Matching powers in a factorization for a sextic potential in three dimensions

(a) A particle in three dimensions has H = −∇² + V with V = r⁶ + 4r⁵ + 5r⁴ + 2r³ − 19r²/4 − 29r/4 (ħ²/2m = 1). E₀ is its lowest energy. Choose the factorization so as to cancel as much of V as possible. Does it give E₀ exactly?
(b) A particle in three dimensions has H = −∇² + V with V = r⁶ + 4r⁵ + 5r⁴ + 2r³ − 27r²/4 − 45r/4 (ħ²/2m = 1). E₀ is its lowest energy with angular momentum ℓ = 1. The rest is as in (a).
(c) A particle in three dimensions has H = −∇² + V with V = r⁶ + 4r⁵ + 5r⁴ + 2r³ − 43r²/4 − 77r/4 (ħ²/2m = 1). E₀ is its lowest energy with angular momentum ℓ = 3. The rest is as in (a).

Bounds are rounded outwards (lower ones down, upper ones up). Gaps and percentages come from the rounded numbers as printed.

(a) The ground state has no node, so work among radial states. Here ∇²ψ = ψ″ + 2ψ′/r, with weight r².

For real W(r), integrating ‖ψ′ + Wψ‖² by parts gives H = A†A + U, with A = d/dr + W and U = V + div W − W², where div W = W′ + 2W/r (it is enough to treat ψ that vanish near r = 0). As A†A ≥ 0, E₀ ≥ inf U, and a number lies under U if the difference can be written with no negative term. Take W = ar³ + br² + kr, and cancel the coefficients in U of
  r⁶: 1 − a² = 0, take a = 1
  r⁵: 4 − 2ab = 4 − 2b = 0, so b = 2
  r⁴: −2ak − b² + 5 = 1 − 2k = 0, so k = 1/2

With W = r³ + 2r² + r/2,
  div W = 5r² + 8r + 3/2 and W² = r⁶ + 4r⁵ + 5r⁴ + 2r³ + r²/4
  U = 3r/4 + 3/2
  U − 3/2 = 3r/4 ≥ 0
so E₀ ≥ 3/2 = 1.5, though not with equality, as U isn't constant.

Upper bound. The mean energy of any trial state is at least E₀. The state ψ = e^(−a²r²/2) has ⟨rⁿ⁺²⟩/⟨rⁿ⟩ = (n + 3)/(2a²) and ⟨r⟩ = 2/(√π·a), and kinetic energy 3a²/2. So ⟨H⟩ = 3a²/2 + 105/(8a⁶) + 48/(√π·a⁵) + 75/(4a⁴) + 8/(√π·a³) − 57/(8a²) − 29/(2√π·a), which has a minimum near a = 1.81, and a = 7/4 gives E₀ ≤ 147/32 + 7680/16807 + 49152/(16807√π) + 4800/2401 + 512/(343√π) − 114/49 − 58/(7√π) < 2.55.

So 1.50 ≤ E₀ ≤ 2.55, a gap of 16% of the zero-point energy (6.75). Numerically (uncertified) E₀ ≈ 2.004. On the same scale the lower bound misses it by 7.5%, and the upper by 8.1%.

(b) Writing ψ = rYf(r), with Y a spherical harmonic, makes f a radial function in 5 dimensions, with ∇²f = f″ + 4f′/r and weight r⁴.

For real W(r), integrating ‖f′ + Wf‖² by parts gives H = A†A + U, with A = d/dr + W and U = V + div W − W², where div W = W′ + 4W/r (it is enough to treat f that vanish near r = 0). Take W = ar³ + br² + kr, and cancel the coefficients in U of
  r⁶: 1 − a² = 0, take a = 1
  r⁵: 4 − 2ab = 4 − 2b = 0, so b = 2
  r⁴: −2ak − b² + 5 = 1 − 2k = 0, so k = 1/2

With W = r³ + 2r² + r/2,
  div W = 7r² + 12r + 5/2 and W² = r⁶ + 4r⁵ + 5r⁴ + 2r³ + r²/4
  U = 3r/4 + 5/2
  U − 5/2 = 3r/4 ≥ 0
so E₀ ≥ 5/2 = 2.5, though not with equality, as U isn't constant.

Upper bound. The state f = e^(−a²r²/2) has ⟨rⁿ⁺²⟩/⟨rⁿ⟩ = (n + 5)/(2a²) and ⟨r⟩ = 8/(3√π·a), and kinetic energy 5a²/2. So ⟨H⟩ = 5a²/2 + 315/(8a⁶) + 128/(√π·a⁵) + 175/(4a⁴) + 16/(√π·a³) − 135/(8a²) − 30/(√π·a), which has a minimum near a = 1.91, and a = 2 gives E₀ ≤ 10 + 315/512 + 4/√π + 175/64 + 2/√π − 135/32 − 15/√π = 4675/512 − 9/√π < 4.06.

So 2.50 ≤ E₀ ≤ 4.06, a gap of 13% of the height above the bottom of the well (11.8). Numerically (uncertified) E₀ ≈ 3.125. On the same scale the lower bound misses it by 5.3%, and the upper by 7.9%.

(c) Writing ψ = r³Yf(r), with Y a spherical harmonic, makes f a radial function in 9 dimensions, with ∇²f = f″ + 8f′/r and weight r⁸.

For real W(r), integrating ‖f′ + Wf‖² by parts gives H = A†A + U, with A = d/dr + W and U = V + div W − W², where div W = W′ + 8W/r (it is enough to treat f that vanish near r = 0). Take W = ar³ + br² + kr, and cancel the coefficients in U of
  r⁶: 1 − a² = 0, take a = 1
  r⁵: 4 − 2ab = 4 − 2b = 0, so b = 2
  r⁴: −2ak − b² + 5 = 1 − 2k = 0, so k = 1/2

With W = r³ + 2r² + r/2,
  div W = 11r² + 20r + 9/2 and W² = r⁶ + 4r⁵ + 5r⁴ + 2r³ + r²/4
  U = 3r/4 + 9/2
  U − 9/2 = 3r/4 ≥ 0
so E₀ ≥ 9/2 = 4.5, though not with equality, as U isn't constant.

Upper bound. The state f = e^(−a²r²/2) has ⟨rⁿ⁺²⟩/⟨rⁿ⟩ = (n + 9)/(2a²) and ⟨r⟩ = 128/(35√π·a), and kinetic energy 9a²/2. So ⟨H⟩ = 9a²/2 + 1287/(8a⁶) + 3072/(7√π·a⁵) + 495/(4a⁴) + 256/(7√π·a³) − 387/(8a²) − 352/(5√π·a), which has a minimum near a = 2.06, and a = 2 gives E₀ ≤ 18 + 1287/512 + 96/(7√π) + 495/64 + 32/(7√π) − 387/32 − 176/(5√π) < 6.62.

So 4.50 ≤ E₀ ≤ 6.62, a gap of 8.9% of the height above the bottom of the well (23.7). Numerically (uncertified) E₀ ≈ 5.279. On the same scale the lower bound misses it by 3.3%, and the upper by 5.7%.